An electron in a fourfold-symmetric island with 10 facets

In nm, the crystal is cut out by z ≥ 0, z ≤ 2, x + y + z ≤ 8 and x + 2z ≤ 7, with their images under x → −x, y → −y and x ↔ y. Bound the lowest eigenvalue λ of the continuum −∇² with hard walls, and the confinement energy 38.1λ/m meV for an effective mass of m = 0.2 electron masses.

Bounds are rounded outwards (lower ones down, upper ones up). Gaps, percentages and energies in meV come from the printed bounds.

facet | copies | corners | area | distance from (0, 0, 1) | copies×area/distance
z = 0 | 1 | (−7, −1, 0), (−1, −7, 0), (1, −7, 0), (7, −1, 0), (7, 1, 0), (1, 7, 0), (−1, 7, 0), (−7, 1, 0) | 124 | 1 | 124
z = 2 | 1 | (−3, −3, 2), (3, −3, 2), (3, 3, 2), (−3, 3, 2) | 36 | 1 | 36
x + y + z = 8 | 4 | (7, 1, 0), (1, 7, 0), (3, 3, 2) | 6√3 | 7√3/3 | 72/7
x + 2z = 7 | 4 | (3, −3, 2), (7, −1, 0), (7, 1, 0), (3, 3, 2) | 8√5 | √5 | 32

The volume is 124/3 + 12 + 56 + 160/3 = 488/3, and a ball of that volume has a lower level (Faber–Krahn), so λ ≥ 0.8606. A trial state that is constant on scaled copies of the surface gives λ ≤ π²Σ(area/distance)/(3×volume) ≈ π²×202.29/(3×162.67), at most 4.092.

The section at height z has the area S = 124 − 40z − 2z² for 0 ≤ z ≤ 2. By Faber–Krahn in the plane it costs at least V = (2.4048255…)²π/S, so the lowest level of −f″ + Vf is a lower bound. With each slab's least V, integrate −f″ + Vf = 2.68f downwards from f(2) = 0:

down to z | largest S | V ≥ | −f′/f
1.9 | 40.78 | 0.445 | 9.93
1.8 | 45.52 | 0.399 | 4.85
1.7 | 50.22 | 0.361 | 3.10
1.6 | 54.88 | 0.331 | 2.18
1.5 | 59.50 | 0.305 | 1.59
1.4 | 64.08 | 0.283 | 1.16
1.3 | 68.62 | 0.264 | 0.823
1.2 | 73.12 | 0.248 | 0.534
1.1 | 77.58 | 0.234 | 0.273
1 | 82.00 | 0.221 | 0.024
0.9 | 86.38 | 0.210 | −0.225
0.8 | 90.72 | 0.200 | −0.486
0.7 | 95.02 | 0.191 | −0.774
0.6 | 99.28 | 0.183 | −1.11
0.5 | 103.5 | 0.175 | −1.54
0.4 | 107.7 | 0.168 | −2.12
0.3 | 111.8 | 0.162 | −3.02
0.2 | 115.9 | 0.156 | −4.71
0.1 | 120.0 | 0.151 | −9.46
0 | 124.0 | 0.146 | −212

With no node, λ ≥ 2.68. Among states even under x → −x and y → −y, Liu's Crouzeix–Raviart bound (14204 faces) puts the first two levels above 2.23 and 2.92. Given the second, Lehmann–Goerisch turns each Ritz upper bound into a lower one, here with polynomials on 90 tetrahedra:

degree | functions | lower | upper | gap/upper | time
2 | 96 | 1.37 | 2.85 | 52% | 20 ms
3 | 348 | 2.689 | 2.777 | 3.2% | 40 ms
4 | 856 | 2.7644 | 2.7728 | 0.30% | 0.1 s
6 | 3000 | 2.7712 | 2.7725 | 0.047% | 0.5 s

With 2.7712 ≤ λ ≤ 2.7725, the energy is 527.91 to 528.17 meV, of which Faber–Krahn proves 31% and the slices 97%. The lowest level that is odd under x → −x lies in [3.2196, 3.2275], by the same method, so it is 85.1 to 87.0 meV higher.